Stretching zero-point energy of the bromodifluoromethyl radical

Consider the 3 bonds of the bromodifluoromethyl radical (SMILES F[C](F)Br), leaving out all other motion: 1 is C–Br (1.919 Å, a = 1.83 Å⁻¹); 2 and 3 are C–F (1.321 Å, a = 2.24 Å⁻¹). With Δrᵢ a bond's extension and aᵢ its Morse parameter, let xᵢ = aᵢΔrᵢ ∈ ℝ, pᵢ = −i∂/∂xᵢ and yᵢ = 1 − exp(−xᵢ). Wilson's kinetic matrix and B3LYP/def2-TZVPP force constants, rounded and without couplings under 0.4%, give symmetric matrices g and f. In cm⁻¹, H = p·gp + y·fy, with

p·gp = 5.42p₁² + 11.5(p₂² + p₃²) − 4.7(p₁p₂ + p₁p₃) − 4.9p₂p₃,
y·fy = 18000y₁² + 31500(y₂² + y₃²) + 7400(y₁y₂ + y₁y₃) + 9800y₂y₃.

Bound its lowest eigenvalue E. All claims are about this model, not about experiment.

Bounds, including any figure marked "at least", are rounded outwards (lower ones down, upper ones up); within lower bounds, ε and d·η/2 are rounded up, and the bonds' energies down, while the full N is shrunk slightly. The percentages below come from the printed numbers.

Uncoupled, each bond would be a Morse oscillator with energy √(gᵢᵢfᵢᵢ) − gᵢᵢ/4, in all 310.991 + 2·598.997 = 1508.985. Since |2gᵢⱼpᵢpⱼ| ≤ ε(gᵢᵢpᵢ² + gⱼⱼpⱼ²) for ε = |gᵢⱼ|/√(gᵢᵢgⱼⱼ), and likewise for f, paying for the cross terms leaves the shares (0.404, 0.488, 0.488) of the gᵢᵢ and (0.688, 0.688, 0.688) of the fᵢᵢ. So E ≥ 164.12 + 2·347.34 = 858.8, and with one quantum in bond 1 the next level is at least 1183.77.

Completing a square with any vector field F(x) gives p·gp ≥ div F − F·g⁻¹F. Take F = N(y − η) for a matrix N with diagonal d, so that div F = Σdᵢ(1 − yᵢ), and put η = f⁻¹d/2. What remains is a quadratic form, and

E ≥ tr N − d·η/2 whenever f − Nᵀg⁻¹N ⪰ 0.

For N = diag(214.6, 489.5, 489.5) that matrix has the pivots 7030, 4720, 15.3, and E ≥ 1193.6 − 3.49. The choice N = √(gf) makes the matrix vanish. Its trace is half the sum of the harmonic frequencies 548.8, 1125.9, 1218.3, which before their rounding is at least 1446.49. It has d = (280.22, 583.14, 583.14) and η = (0.00469, 0.00753, 0.00753), whose unrounded values give d·η/2 ≤ 5.05. A rounded version that passes the test exactly is N = [280.21, −78.21, −78.21; −10.53, 583.12, −26.02; −10.53, −26.02, 583.12], which gives 1441.40.

From above, take the product of exp(−bᵢ(1 − mᵢ)xᵢ + bᵢyᵢ), with b = (57.63, 52.34, 52.34) and means ⟨y⟩ = m = (0.00551, 0.00771, 0.00771). Its energy is 752.59 (kinetic) + 752.50 (variances) + 5.50 (m·fm). Ritz's method multiplies it by polynomials in y. Each distance below is to the best opposite bound, 1441.44 or 1441.70, relative to the anharmonic correction 5.05.

method | bound | distance | time
N diagonal | ≥ 1190.11 | 4980% | 30 ms
N full (9 entries) | ≥ 1441.44 | 5.1% | 3 ms
degree 0 (1 function) | ≤ 1510.6 | 1370% | 30 ms
degree 2 (10 functions) | ≤ 1447.4 | 118% | 20 ms
degree 4 (35 functions) | ≤ 1442.25 | 16% | 30 ms
degree 6 (84 functions) | ≤ 1441.76 | 6.3% | 30 ms
degree 8 (165 functions) | ≤ 1441.70 | 5.1% | 30 ms

Temple's inequality cannot start, since 1183.77 is 258 below the trial energy. So 1441.44 ≤ E ≤ 1441.70 for the bromodifluoromethyl radical, and the uncoupled value is too high by at least 67.

Forcing some entries of N to zero, and maximizing its trace again, shows what the 2 kinds of pair with the largest |NᵢⱼNⱼᵢ| are worth; the loss is the fall in the lower bound. Couplings are relative to the geometric mean of the diagonal, and the correlation of the y's is the Ritz state's.

pairs | bonds | in g | in f | correlation | loss
(1,2) (1,3) | C–Br, C–F | −0.298 | 0.155 | −0.212 | 130
(2,3) | C–F, C–F | −0.213 | 0.156 | −0.174 | 45

Gaps and ratios use the printed bounds unless stated. Intermediate decimals and uncertified values are each rounded from full precision. The final lower bound is that of the full N, kept to eight decimals. The rounded N that is printed proves less.